The ground-state spin of Mn₁₂ as a cubane inside an eight-membered ring

Sites 1, 2, 3, 4 are Mn⁴⁺ (s = 3/2); sites 5…12 are Mn³⁺ (s = 2). H = Σ J Sᵢ·Sⱼ over 26 bonds (model values, cm⁻¹):
J = 80 on 1–5, 1–6, 1–12, 2–6, 2–7, 2–8, 3–8, 3–9, 3–10, 4–10, 4–11, 4–12
J = 10 on 1–2, 1–3, 1–4, 2–3, 2–4, 3–4
J = −10 on 5–6, 5–12, 6–7, 7–8, 8–9, 9–10, 10–11, 11–12
Without diagonalizing, which total spin from 0 to 22 has the least energy E(S)? M is the total Sᶻ.

Bounds, including those in the coupled state's steps, are rounded outwards (lower ones down, upper ones up). Differences and the percentage come from the printed bounds.

Lieb–Mattis fails on the loop 1–2–3–1, with its 3 antiferromagnetic bonds. A best collinear state turns 5…12 down and frustrates 1–2, 1–3, 1–4, 2–3, 2–4, 3–4, for an energy −3335 + 2×135 = −3065 and |M| = 10.

S(A) sums the spins on the sites A, and a ⊗ b → c gives the sizes of two spins and of their sum. In a coupled state Sᵢ acts as gᵢS(A) (projection theorem), with g = 1 at first. Joining A to B adds the energy K times the product S(A)·S(B), where K = Σ J gᵢgⱼ over the bonds between them:
  Align S(5,6,12) to 6: g = 1/3, inner bonds −2×10×4 = −80.
  Align S(8,9,10) to 6: g = 1/3, inner bonds −2×10×4 = −80.
  S₃ with S(8,9,10), 3/2 ⊗ 6 → 9/2: product (24.75 − 3.75 − 42)/2 = −10.5, K = 3×80×(1/3) = 80, energy −840; g scales by (3.75 − 10.5)/24.75 = −3/11 and 14/11.
  S₁ with S(5,6,12), 3/2 ⊗ 6 → 9/2: product (24.75 − 3.75 − 42)/2 = −10.5, K = 3×80×(1/3) = 80, energy −840; g scales by (3.75 − 10.5)/24.75 = −3/11 and 14/11.
  S(1,5,6,12) with S(3,8,9,10), 9/2 ⊗ 9/2 → 9: product (90 − 24.75 − 24.75)/2 = 20.25, K = 10×(−3/11)×(−3/11) = 90/121, energy 3645/242; g scales by 1/2 and 1/2.
  S(1,3,5,6,8,9,10,12) with S₁₁, 9 ⊗ 2 → 11: product (132 − 90 − 6)/2 = 18, K = −2×10×(7/33) = −140/33, energy −840/11; g scales by (90 + 18)/132 = 9/11 and 2/11.
  S(1,3,5,6,8…12) with S₄, 11 ⊗ 3/2 → 19/2: product (99.75 − 132 − 3.75)/2 = −18, K = 2×10×(−27/242) + 2×80×(21/121) + 80×(2/11) = 4850/121, energy < −721.48; g scales by (132 − 18)/99.75 = 8/7 and −1/7.
  S(1,3,4,5,6,8…12) with S₇, 19/2 ⊗ 2 → 23/2: product (143.75 − 99.75 − 6)/2 = 19, K = −2×10×(24/121) = −480/121, energy −9120/121; g scales by (99.75 + 19)/143.75 = 19/23 and 4/23.
  S(1,3…12) with S₂, 23/2 ⊗ 3/2 → 10: product (110 − 143.75 − 3.75)/2 = −18.75, K = 2×10×(−2052/19481) + 10×(−19/161) + 2×80×(456/2783) + 80×(4/23) > 36.8425, energy < −690.79.
So min E ≤ −2×80 − 2×840 + 3645/242 − 840/11 − 721.48 − 9120/121 − 690.79 < −3388.9, with S = 10. A matrix-product state certifies E(10) ≤ −3517.6. Any sector with a lower bound above that is out.

Split H − 310M into solvable pieces and their symmetry images, whose minima add up to a lower bound. M′ is a piece's own M:
  −10 S₅·S₆ is least at 2 ⊗ 2 → 4: 10×(−4) = −40; likewise S₅·S₁₂, S₆·S₇, S₇·S₈, S₈·S₉, S₉·S₁₀, S₁₀·S₁₁ and S₁₁·S₁₂
  40 S₁·S(5,6) − 140M′ is least at 3/2 ⊗ 4 → 5/2: 40×(−7.5) − 140×(5/2) = −650 [8 images]
  25 S₁·S(6,12) − 10M′ is least at 3/2 ⊗ 4 → 5/2: 25×(−7.5) − 10×(5/2) = −212.5; likewise S₂·S(6,8), S₃·S(8,10) and S₄·S(10,12)
  5 S₁·S(3,6,12) is least at 3/2 ⊗ 11/2 → 4: 5×(−9.75) = −48.75; likewise S₂·S(4,6,8), S₃·S(1,8,10) and S₄·S(2,10,12)
  5 S(1,2,6)² − 10M′ is least at spin 0: 5×0 − 10×0 = 0; likewise S(1,4,12)², S(2,3,8)² and S(3,4,10)²
Bonds in several pieces get their full J: 2×5 = 10 on 1–3; 2×40 = 80 on 1–5; 40 + 25 + 10 + 5 = 80 on 1–6 (and bonds equivalent by symmetry). The pieces' fields total 2×140 + 3×10 = 310 on 1, 2, 3, 4, 6, 8, 10, 12; 2×140 = 280 on 5, 7, 9, 11. The field missing on single spins costs at most 4×30×2 = 240. Subtract the squares' s(s+1) terms, 270. The sum is −8×40 − 8×650 − 4×212.5 − 4×48.75 − 240 − 270 = −7075, so at M = S, E(S) ≥ −7075 + 310S. That reaches −3517.6 at S ≈ 11.48, and excludes S ≥ 12.

A moment bound minimizes ⟨H⟩ requiring only ⟨O†O⟩ ≥ 0 for spin polynomials O of a given degree (at degree 3, scalars and vectors on connected sites), and that S² acts as S(S+1) in the moments used. Optimality adds two facts about a sector's lowest state: ⟨[H, Sᵢ·Sⱼ×Sₖ]⟩ = 0, and ⟨[O, [H, O]]⟩ ≥ 0 for O = Σ c Sᵢ·Sⱼ. Certified bounds on E(S) (costs are for S = 10), with a dash where one wasn't run:
S | multiplets | degree 1 (13 moments, <0.1 s) ≥ | degree 2 (330, 0.9 s) ≥ | + optimality (330, 2 s) ≥ | + degree 3 (2624, 26 s) ≥ | trial ≤
0 | 190,860 | −4079.0 | −3109.8 | – | – | –
1 | 548,370 | −4097.4 | −3128.2 | – | – | –
2 | 838,126 | −4131.8 | −3153.7 | – | – | –
3 | 1,029,896 | −4179.1 | −3185.6 | – | – | –
4 | 1,111,696 | −4236.2 | −3223.1 | – | – | –
5 | 1,090,176 | −4301.1 | −3265.6 | – | – | –
6 | 986,792 | −4371.9 | −3312.0 | – | – | –
7 | 831,276 | −4447.4 | −3361.7 | – | – | –
8 | 654,476 | −4526.4 | −3414.0 | – | – | –
9 | 482,456 | −4608.2 | −3468.4 | −3465.8 | −3454.5 | −3448.8
10 | 333,032 | −4692.1 | −3523.7 | −3522.3 | −3517.9 | −3517.6
11 | 214,996 | −4777.6 | −3198.3 | −3192.4 | −3170.0 | −3162.6
The spins not listed are already excluded.

Degree 1 removes none; degree 2 removes S = 0 to 9 and 11. E(10) is enclosed to 0.3 cm⁻¹ (0.0085% of 3517.6). So the ground state has S = 10, as the collinear state suggests. The lowest level of another spin lies between −3454.5 + 3517.6 = 63.1 and −3448.8 + 3517.9 = 69.1 cm⁻¹ higher.

Uncertified mean ⟨Sᶻᵢ⟩ at M = S = 10 in the last relaxation (trial state in brackets): −1.23 (−1.23) on {1,2,3,4}, 1.89 (1.89) on {5,7,9,11}, 1.85 (1.85) on {6,8,10,12}. Over all sites they add up to M, apart from rounding.